A moment bootstrap for the spinless t–V model on the star lattice at n = 5/6

Spinless fermions move on an infinite two-dimensional lattice with sites A, B, C, D, E and F in each cell. Each cell's bonds, with the far end's cell offset in brackets, are of two types:
  α (in triangles): A–B, A–C, B–C, D–E, D–F, E–F
  β (between triangles): A–D, E–B(1,0), F–C(0,1)
Each site has three bonds.

  H = Σ_bonds [−t T_ij + V n_i n_j],

with T_ij = c†_i c_j + h.c. and n_i = c†_i c_i. Here t = 1 and V = 6. There are n = 5/6 fermions per site, or 5 per cell, and e is the ground-state energy per site. Which families of operators raise the lower bound on e most?

Bounds on e are rounded outwards (lower ones down, upper ones up), and a tiny safety margin can shift even round values. Gaps and percentages come from the rounded bounds.

For any operators O_a, the matrix ⟨O_a† O_b⟩ is positive semidefinite. The expectation values (moments) of a ground state averaged over the symmetries of H obey this. So the least energy of all symmetric moments that do, and that have the given density, is a lower bound, which a sum of squares certifies. Sites are named by position, so B10 is site B of cell (1,0). The equation of motion
  [c(A00), H] = −[c(B00) + c(C00) + c(D00)] + 6 [n(B00) + n(C00) + n(D00)] c(A00)
suggests which O to try.

Positive density matrices on single bonds, kept throughout, give e ≥ 5.49999. At that optimum the amplitudes g = ⟨c†_i c_j⟩ around a site have Σg² = 3 × 0.1667² ≈ 0.083, within Pauli's limit ⟨n⟩(1 − ⟨n⟩) = 0.833 × 0.167 ≈ 0.139. Operators are taken from windows: those of radius 0 to 5, counted in bonds, around the sites A00 B00 hold 2, 5, 10, 16, 26 and 38 sites. Taking as O every c_i and c†_i in the largest window gives 5.66666.

Upper bounds come from trial states. Uncorrelated sites, filled at random, have energy 6.25. A Hartree–Fock state (densities that differ by up to 0.34 on equivalent sites) gives e ≤ 5.70838. Separate strips holding 17/18 of the bonds, in matrix-product states of bond dimension 120, give e ≤ 5.70049. A gap is the distance from a lower bound to 5.70049, relative to the energy 6.25 − 5.70049 = 0.54951 gained over the uncorrelated sites.

Each round now tries every remaining family and keeps the best. One-site operators fill the window of radius 5, and the others that of radius 4, which has 33 bonds. Here a pair i, j is a bond; a triple i, j, k is any three connected sites; l is two bonds from i; ñ_i = n_i − ½. Adjoints are included. The 6-site ρ is the density matrix of the sites A00 B00 C00 D00 E00 F00. A ground state also has ⟨[H, O]⟩ = 0, which is tried for number-conserving O of low degree whose equation needs no new moments. Trials above a size limit were skipped. Each entry is the rise of the rounded lower bound, in percent of the distance 0.03383 from 5.66666 to the upper bound, and 0 stands for anything under 0.05.
family | new moments at first | round 1 | round 2 | round 3 | round 4 | round 5 | round 6
{n_i, c†_i c_j} | 234 | 7.3 | 14.3 | 0 | 0.1 | 1.7 | kept
c_i c_j | 55 | 0 | 0 | 0 | 0 | 0 | 0
ñ_i c_j | 351 | 9.1 | kept | kept | kept | kept | kept
ñ_i ñ_j | 56 | 0 | 0 | 0 | 0 | 0 | not tried
c†_i c_j c_k | 1040 | 0 | not tried | not tried | not tried | not tried | not tried
ñ_i ñ_j c_k | 1071 | 0 | not tried | not tried | not tried | not tried | not tried
c_i c_j c_k | 110 | 0 | 0 | 0 | 0 | 0 | 0
c†_i c_l | 127 | 0 | 0 | 0 | 0 | 0 | not tried
c_i c_l | 66 | 0 | 0 | 0 | 0 | 0 | 0.4
ñ_i c_l | 405 | 0 | 33.1 | kept | kept | kept | kept
6-site ρ | 143 | 0 | 0.2 | 0.6 | kept | kept | kept
⟨[H, O]⟩ = 0 | 0 | no equations | 0 | 0 | 0.2 | kept | kept
Once ñ_i c_j is in, the gain from ñ_i c_l grows from 0% to 33.1%. Most of what {n_i, c†_i c_j} offered in round 2 is also supplied by ñ_i c_l.

In the ladder each row adds to those above it. The last columns are some uncertified means at one optimum. Sums and limits use their unrounded values.
added | moments | largest matrix | seconds for this solve alone | lower bound | gap | T_ij on α | T_ij on β | Σg² | Pauli's limit
bonds only | 5 | 2 | <0.1 | 5.49999 | 36% | 0.333 | 0.333 | 0.083 | 0.139
c_i | 48 | 38 | <0.1 | 5.66666 | 6.2% | 0.167 | 0.333 | 0.042 | 0.139
ñ_i c_j | 399 | 104 | 0.6 | 5.66974 | 5.6% | 0.166 | 0.330 | 0.041 | 0.139
ñ_i c_l | 1164 | 168 | 5 | 5.68094 | 3.6% | 0.164 | 0.312 | 0.038 | 0.139
6-site ρ | 1263 | 168 | 5 | 5.68114 | 3.5% | 0.164 | 0.311 | 0.038 | 0.139
⟨[H, O]⟩ = 0 | 1263 | 168 | 6 | 5.68122 | 3.5% | 0.164 | 0.312 | 0.038 | 0.139
{n_i, c†_i c_j} | 1473 | 168 | 7 | 5.68179 | 3.4% | 0.164 | 0.312 | 0.038 | 0.139
c_i c_l | 1531 | 168 | 7 | 5.68193 | 3.4% | 0.164 | 0.312 | 0.038 | 0.139

From the bound 5.68193 after round 6, leaving out ñ_i c_j costs 0.00270; ñ_i c_l costs 0.00267; c_i costs 0.00135; {n_i, c†_i c_j} costs 0.00071; ⟨[H, O]⟩ = 0 costs 0.00063; 6-site ρ costs 0.00035; c_i c_l costs 0.00014.

The gap 0.01856 of the best bound splits among the terms of H by the difference of their uncertified means:
term | coefficient per site | mean in the bound | in the best trial state | part of the gap
T_ij on α bonds | −1 | 0.16399 | 0.15861 | 0.0054
n_i n_j on α bonds | 6 | 0.66696 | 0.66729 | 0.0020
T_ij on β bonds | −0.5 | 0.31227 | 0.29096 | 0.0107
n_i n_j on β bonds | 3 | 0.66677 | 0.66695 | 0.0005

Result: 5.68193 ≤ e ≤ 5.70049, a gap of 3.4%. The best mean-field energy found, 5.70838, is too high by 0.00789 to 0.02645.